An electron in a layer with a Coulomb-like wall potential and an electric field: Temple and Lehmann bounds

In effective atomic units, H = −½ d²/dz² − 0.5/z + 10z acts in the 1D continuum region 0 < z < 1, with ψ = 0 on both walls. The electric force is 10, towards the left wall. Enclose E, the lowest level.

Bounds, including intermediate ones, are rounded outwards (lower ones down, upper ones up). Gaps and percentages come from the printed numbers.

If E < ρ ≤ E₂, the second level, then (H − E)(H − ρ) ≥ 0. That gives Temple's E ≥ ⟨H⟩ − variance/(ρ − ⟨H⟩) whenever ⟨H⟩ < ρ. The term 10z is at least 0. Removing the wall at z = 1 lowers every level, to the Coulomb level n = 2, so E₂ ≥ −0.5²/(2·2²) = −0.03125. A share 0.08 of the kinetic energy holds −0.5/z above its level n = 1, −0.125/0.08. The other 0.92 sees the empty cavity, whose second level exceeds 19.73, so E₂ ≥ 0.92·19.73 − 0.125/0.08 ≥ 16.58. The tangent 0.5/z ≤ (3/32)/z² + 2/3 turns the empty cavity's Bessel order 1/2 into 1/4. That function's second positive zero exceeds 5.906, so E₂ ≥ 5.906²/2 − 2/3 ≥ 16.77. Rounding down, take ρ = 16.

Put z = x and write ψ = f(x). On 0 < x < 1,
  Hf = [−x f″ − (1 − 20x²)f]/(2x).
The measure is dx, and f needs f(0) = 0 and f(1) = 0. The first three basis functions are
  f₁ = x − x²,  Hf₁ = 1/2 + ½x + 10x² − 10x³
  f₂ = x² − x³,  Hf₂ = −1 + (5/2)x + ½x² + 10x³ − 10x⁴
  f₃ = x³ − x⁴,  Hf₃ = −3x + (11/2)x² + ½x³ + 10x⁴ − 10x⁵
i, j | ⟨fᵢ, fⱼ⟩ | ⟨fᵢ, Hfⱼ⟩ | ⟨Hfᵢ, Hfⱼ⟩
1, 1 | 1/30 | 7/24 | 241/84
1, 2 | 1/60 | 17/105 | 683/336
2, 2 | 1/105 | 33/280 | 5611/2520
1, 3 | 1/105 | 17/168 | 1009/630
2, 3 | 1/168 | 107/1260 | 1421/720
3, 3 | 1/252 | 341/5040 | 4687/2310

Alone, f₁ has ⟨H⟩ = 35/4 ≈ 8.750 and variance 9.509. Subtracting 9.509/7.25 ≈ 1.312 gives E ≥ 7.43.
The 2×2 secular equation 28ε² − 924ε + 5759 = 0 has roots 8.3409 and 24.660 (rounded up), so E ≤ 8.3409. Lehmann's vector, which maximizes the Temple bound, is near
  f = 2f₁ − f₂ = 2x − 3x² + x³,
  Hf = 2 − (3/2)x + (39/2)x² − 30x³ + 10x⁴,
with ⟨H⟩ = 535/64 ≈ 8.3594 and variance 3.251. Subtracting 3.251/7.641 ≈ 0.4255 gives E ≥ 7.933.
The 3×3 secular equation 24ε³ − 2082ε² + 47200ε − 262547 = 0 has roots 8.3281, 24.247 and 54.176 (rounded up), so E ≤ 8.3281. Lehmann's vector is near
  f = 2f₁ − f₃ = 2x − 2x² − x³ + x⁴,
  Hf = 1 + 4x + (29/2)x² − (41/2)x³ − 10x⁴ + 10x⁵,
with ⟨H⟩ = 4181/500 ≈ 8.362 and variance 1.633. Subtracting 1.633/7.638 ≈ 0.214 gives E ≥ 8.148.

More polynomials close the gap, which is given relative to Δ = E₂ − E ≈ 14.9:
functions | Ritz upper | Temple with Ritz's vector | Lehmann lower | gap/Δ | seconds
1 | 8.8 | 7.4 | 7.4 | 0.094 | 0.001
2 | 8.35 | 7.83 | 7.94 | 0.028 | 0.002
3 | 8.33 | 7.99 | 8.17 | 0.011 | 0.003
4 | 8.3126 | 8.3027 | 8.3076 | 3.4e-4 | 0.004
6 | 8.312274 | 8.312071 | 8.312185 | 6.0e-6 | 0.007
8 | 8.312271372 | 8.312271229 | 8.312271319 | 3.6e-9 | 0.01

The lower bound that each floor gives, with three functions (the last is min Hψ/ψ for a polynomial with one node):
floor | ρ | Lehmann
free atom | −0.03125 | no bound
shared kinetic energy | 16.58 | 8.187
inverse-square tangent | 16.77 | 8.192
local energy | 23.2 | 8.309
At ρ = 16, raising the lower bound from 8.17 to 8.312271319 closes 89% of the 3-function gap.

Local-energy bounds on the same level as the outer wall moves:
outer wall's z | lower | upper
0.7 | 11.674 | 11.675
0.9 | 8.940 | 8.941
1 | 8.312 | 8.313
1.3 | 7.576 | 7.577